Energy bounds for the spin-½ Heisenberg chain with bonds from the substitution A → AAB, B → AA

An infinite chain has spins Sₙ of length ½ (ħ = 1). A bond of type A adds Sₙ·Sₙ₊₁ to H, and one of type B adds 0.5 Sₙ·Sₙ₊₁. The letters are those of the infinite word that A → AAB, B → AA generates. Bound the ground-state energy per site, e.

Bounds are rounded outwards (lower ones down, upper ones up). Gaps come from the printed bounds.

The word begins AABAABAAAABAABAAAABAABAA. The letter counts transform by [[2, 2], [1, 0]], with leading eigenvalue 1 + √3, so A and B have frequencies −1 + √3 and 2 − √3. Counting longer words in the substituted ones gives theirs likewise. Share each term equally among the windows of three spins that hold it. H is the sum of the windows' operators, so e is at least the mean of their lowest levels.

bonds | frequency | operator | lowest level
AA | −3 + 2√3 | 0.5 S₁·S₂ + 0.5 S₂·S₃ | −0.5
AB | 2 − √3 | 0.5 S₁·S₂ + 0.25 S₂·S₃ | −(3 + 2√3)/16 ≈ −0.4040
BA | 2 − √3 | 0.25 S₁·S₂ + 0.5 S₂·S₃ | −(3 + 2√3)/16 ≈ −0.4040

So e ≥ −0.4486.

On four spins equal shares give −0.4718. Shares may depend on the word, if they still add up along the chain. These optimized and rounded ones do better:

bonds | frequency | operator | lowest level
AAA | −5 + 3√3 | 0.3 S₁·S₂ + 0.4 S₂·S₃ + 0.3 S₃·S₄ | −(5 + 2√7)/20 ≈ −0.5146
AAB | 2 − √3 | 0.3 S₁·S₂ + 0.5 S₂·S₃ + 0.1 S₃·S₄ | −(9 + 2√21)/40 ≈ −0.4541
ABA | 2 − √3 | 0.2 S₁·S₂ + 0.3 S₂·S₃ + 0.2 S₃·S₄ | −(7 + 2√13)/40 ≈ −0.3553
BAA | 2 − √3 | 0.1 S₁·S₂ + 0.5 S₂·S₃ + 0.3 S₃·S₄ | −(9 + 2√21)/40 ≈ −0.4541

So e ≥ −0.4395.

On five spins equal shares give −0.4295. These optimized and rounded ones do better:

bonds | frequency | operator | lowest level
AAAA | (−5 + 3√3)/2 | 0.25 S₁·S₂ + 0.25 S₂·S₃ + 0.25 S₃·S₄ + 0.25 S₄·S₅ | −0.4820
AAAB | (−5 + 3√3)/2 | 0.25 S₁·S₂ + 0.5 S₂·S₃ + 0.75 S₃·S₄ + 0.25 S₄·S₅ | −0.8388
AABA | 2 − √3 | 0 | 0
ABAA | 2 − √3 | 0 | 0
BAAA | (−5 + 3√3)/2 | 0.25 S₁·S₂ + 0.75 S₂·S₃ + 0.5 S₃·S₄ + 0.25 S₄·S₅ | −0.8388
BAAB | (9 − 5√3)/2 | 0.25 S₁·S₂ + S₂·S₃ + S₃·S₄ + 0.25 S₄·S₅ | −(5 + 2√5)/8 ≈ −1.1840

So e ≥ −0.4130.

From above, cut the chain into blocks in symmetrized ground states, so that cut bonds average to zero. For example, open blocks have ground energies −0.750 for A, −0.375 for B, −1.616 for AAA, −1.286 for AAB and −1.526 for ABA. Optimized cuts give e ≤ −0.324 for blocks of up to 2 spins, −0.357 for 4, −0.370 for 6, −0.384 for 8, −0.384 for 10, −0.384 for 12 and −0.386 for 14. With up to six, the main blocks are AABAA (51.0% of the spins), AAAA (24.5%) and ABAA (24.4%), which as rounded add up to 99.9%. After 7 substitutions A and B become blocks of 1224 and 896 spins that tile the chain with the frequencies of A and B. On them, matrix-product states of bond dimension 16 have energies of at most −479.31 and −350.76, so the mean energy over the mean length gives e ≤ −0.3915.

In the optimized lower bounds below, each window may pass to the next any operator on their common spins, which can beat the shares printed above. A gap is the distance to −0.3915, as a fraction of |e| ≈ 0.3915.

spins | words | equal shares | gap | optimized | gap | time
3 | 3 | −0.4486 | 15% | −0.4486 | 15% | 0.06 s
4 | 4 | −0.4718 | 21% | −0.4395 | 12% | 0.1 s
5 | 6 | −0.4295 | 9.7% | −0.412 | 5.2% | 0.2 s
6 | 7 | −0.439 | 12% | −0.408 | 4.2% | 0.5 s
7 | 8 | −0.420 | 7.3% | −0.4008 | 2.4% | 0.8 s
8 | 9 | −0.425 | 8.6% | −0.4007 | 2.3% | 3 s

Hence −0.4007 ≤ e ≤ −0.3915. The lower bound comes from the optimized windows of eight spins in this table, by a separate certificate that is not printed.